A sum of squares for two coupled anharmonic coordinates

(a) A particle in two dimensions has H = −∇² + V with V = 4x⁴ + x³y/4 + y⁴ + x²/4 + 4y² (ħ²/2m = 1). E₀ is its lowest energy. Enclose E₀ between a sum of squares and a Gaussian.
(b) As in (a), with V = 4x⁴ + x³y/4 + y⁴ + 2x² + 4y².
(c) As in (a), with V = 4x⁴ + x³y/4 + y⁴ + 4x² + 4y².

Bounds are rounded outwards (lower ones down, upper ones up). Gaps and percentages come from the rounded numbers as printed.

(a) For any real vector field W, H = ΣAᵢ†Aᵢ + U with Aᵢ = ∂ᵢ + Wᵢ and U = V + div W − |W|². So E₀ ≥ min U.

W = (2x, 2y) has div W = 4 and |W|² = 4x² + 4y², so
  U = 4x⁴ + x³y/4 + y⁴ − 15x²/4 + 4
    = 4(x² + xy/32 − y²/8 − 15/32)² + (15/16)(xy/60 + y² − 1/4)² + (239/240)(xy + 15/239)² + 731/239
and E₀ ≥ 731/239 > 3.05.

W = (5x/3, 2y) has div W = 11/3 and |W|² = 25x²/9 + 4y², so
  U = 4x⁴ + x³y/4 + y⁴ − 91x²/36 + 11/3
    = 4(x² + xy/32 − y²/24 − 91/288)² + (143/144)(3xy/572 + y² − 7/132)² + (2261/6864)(xy + 39/323)² + 9476/2907
and E₀ ≥ 9476/2907 > 3.25.

Upper bound. Let ψ² be Gaussian with covariance C = [[α, κ], [κ, β]] and mean 0, so that its kinetic energy is tr C⁻¹/4. Here ⟨V⟩ = 12α² + 3ακ/4 + 3β² + α/4 + 4β. With α = 1/5, β = 1/5 and κ = 0, E₀ ≤ (5/4 + 5/4) + (12/25 + 3/25 + 1/20 + 4/5) = 79/20 = 3.95.

So 3.25 ≤ E₀ ≤ 3.95, a gap of 18% of the zero-point energy. Numerically (uncertified) E₀ ≈ 3.898. On the same scale the lower bounds 3.05 and 3.25 miss it by 22% and 17%, and the upper by 1.3%.

(b) W = (2x, 2y) has div W = 4 and |W|² = 4x² + 4y², so
  U = 4x⁴ + x³y/4 + y⁴ − 2x² + 4
    = 4(x² + xy/32 − y²/8 − 1/4)² + (15/16)(xy/60 + y² − 2/15)² + (239/240)(xy + 8/239)² + 892/239
and E₀ ≥ 892/239 > 3.73.

Upper bound. Here ⟨V⟩ = 12α² + 3ακ/4 + 3β² + 2α + 4β. With α = 1/5, β = 1/5 and κ = 0, E₀ ≤ (5/4 + 5/4) + (12/25 + 3/25 + 2/5 + 4/5) = 43/10 = 4.3.

So 3.73 ≤ E₀ ≤ 4.30, a gap of 13% of the zero-point energy. Numerically (uncertified) E₀ ≈ 4.267. On the same scale the lower bound misses it by 13%, and the upper by 0.77%.

(c) W = (9x/4, 9y/4) has div W = 9/2 and |W|² = 81x²/16 + 81y²/16, so
  U = 4x⁴ + x³y/4 + y⁴ − 17x²/16 − 17y²/16 + 9/2
    = 4(x² + xy/32 − y²/16 − 17/128)² + (63/64)(xy/126 + y² − 289/504)² + (125/252)(xy + 17/400)² + 21017/5120
and E₀ ≥ 21017/5120 > 4.104.

W = (9x/4, 17y/8) has div W = 35/8 and |W|² = 81x²/16 + 289y²/64, so
  U = 4x⁴ + x³y/4 + y⁴ − 17x²/16 − 33y²/64 + 35/8
    = 4(x² + xy/32 − y²/16 − 17/128)² + (63/64)(xy/126 + y² − 149/504)² + (125/252)(xy + 61/1600)² + 345513/81920
and E₀ ≥ 345513/81920 > 4.217.

Upper bound. Here ⟨V⟩ = 12α² + 3ακ/4 + 3β² + 4α + 4β. With α = 1/6, β = 5/24 and κ = 0, E₀ ≤ (3/2 + 6/5) + (1/3 + 25/192 + 2/3 + 5/6) = 4477/960 < 4.664.

So 4.217 ≤ E₀ ≤ 4.664, a gap of 9.6% of the zero-point energy. Numerically (uncertified) E₀ ≈ 4.6425. On the same scale the lower bounds 4.104 and 4.217 miss it by 12% and 9.2%, and the upper by 0.46%.